The mean square radius and contact density of a donor with a central-cell attraction, for l = 0

One particle moves in the 3D continuum with H = −½∇² + V, where V = −1/r − exp(−r/5)/(2r). Its lowest state with angular momentum l = 0 is ψ, with energy E₀. Enclose the mean square radius ⟨r²⟩ and the contact density 2π|ψ(0)|², using trial functions that are exp(−κr) times a polynomial of n terms. Bounds are rounded outwards. Widths are taken from the printed bounds; other table entries, intermediate steps and diagnostics use unrounded values.

The bound τ is rounded up, except where it multiplies another number. The table's energies E and the margin after “within” are rounded up too.

The exponential is at most 1, so V ≥ −3/(2r), and the second l = 0 level is at least that Coulomb problem's, β = −9/32.

Take the radial trial function φ = g = exp(−3r/2). Averages over the density g²r² are [rᵏ exp(−μr)] = (27/2)(k + 2)!/(3 + μ)^(k + 3). Hφ = hg, with h = 1/(2r) − 9/8 − exp(−r/5)/(2r). So E = [h] = 3/4 − 9/8 − 675/1024 = −1059/1024 ≈ −1.0342, and [h²] = 9/8 − 27/16 + 81/64 − 135/64 + 6075/4096 + 135/136 = 74475/69632 ≈ 1.06955, which before rounding leaves the variance σ² ≈ 2.3730×10⁻⁵. By Temple and Eckart, φ's angle to ψ has tan θ ≤ τ = σ/(β − E) = 0.0048713/0.75293 ≈ 0.006470.

A small angle alone does not bound an unbounded A. But expanding ⟨ψ|A|φ⟩ about either state shows that their means differ by at most τ(Δ + Δ_ψ), where Δ and Δ_ψ are the standard deviations of A in φ and ψ. For A = r², φ has ⟨A⟩ = 4/3 ≈ 1.333 and ⟨A²⟩ = 40/9, so Δ = 1.633. The gap limits ψ's spread: Aψ's excited part has the energy ½⟨A′²⟩, so Δ_ψ² ≤ ⟨A′²⟩/(2(β − E)) = 2.656⟨r²⟩. The unknown X = ⟨r²⟩ then obeys X ≤ 1.344 + 0.01054√X, so X ≤ 1.357. From below, A ≥ 0 is enough (Weinhold): ⟨A⟩ ≥ ⟨ψ|A|φ⟩²/1.333 ≥ (1.333 − 0.006470×1.633)²/(1.333(1 + τ²)) ≈ 1.312.

Schwinger's identity gives 2π|ψ(0)|² = ⟨V′⟩, so take A = V′ = 1/r² + (1/(2r²) + 1/(10r)) exp(−r/5), which lies between 0 and 3/(2r²) ≤ 12T by Hardy's inequality. For l = 0, the kinetic energy T obeys T/2 − 3/(2r) ≥ −9/4, so T ≤ 2(H + 9/4). The error δ = φ − ψ cos θ has ‖δ‖² ≤ τ²/(1 + τ²) = 4.19×10⁻⁵ and, by Temple, ⟨δ|H − E₀|δ⟩ = E − E₀ ≤ σ²/(β − E) = 3.152×10⁻⁵. So ⟨δ|T|δ⟩ ≤ 2(3.15×10⁻⁵ + 4.19×10⁻⁵×1.216) ≈ 0.000165. In φ, ⟨A⟩ = 6903/1024 ≈ 6.741, and since √⟨A⟩ is a norm, cos θ √⟨A⟩ in ψ is within 0.0445 of 2.596. That gives [6.51, 6.98] for 2π|ψ(0)|².

Each row takes the round κ with the least τ, in a range set by a numerical estimate of ⟨r⟩, with round coefficients up to n = 2 and Ritz vectors beyond, all evaluated in exact rationals. The times leave out the search:
n | κ | ms | E | σ | τ | ⟨r²⟩ in φ | in ψ | ⟨V′⟩ in φ | in ψ
1 | 3/2 | 0.5 | −1.03417 | 0.00487 | 0.00647 | 1.333 | [1.312, 1.357] | 6.741 | [6.51, 6.98]
2 | no smaller τ found | – | – | – | – | – | – | – | –
3 | 3/2 | 3 | −1.03420 | 0.000403 | 0.000535 | 1.3482 | [1.3463, 1.3501] | 6.698 | [6.679, 6.718]
4 | 3/2 | 4 | −1.03420 | 5.23×10⁻⁵ | 6.95×10⁻⁵ | 1.34811 | [1.34788, 1.34836] | 6.6984 | [6.6959, 6.7010]
6 | 8/5 | 7 | −1.03420 | 6.00×10⁻⁷ | 7.98×10⁻⁷ | 1.3481112 | [1.3481085, 1.3481141] | 6.698456 | [6.698428, 6.698485]

The last intervals are 0.00042% and 0.00085% of their middles wide. Finite differences (uncertified) give ⟨r²⟩ = 1.348 and 2π|ψ(0)|² = 6.698, and the rest of the spectrum from −0.212, so β keeps 92% of the gap. The worked φ's true tan θ is 0.0045, against 0.0065. For ⟨r²⟩, the true Δ_ψ is 1.66, against the last row's bound of 1.90. The worked φ's own value at the origin would give 6.750, and its ⟨V′⟩ is 6.741.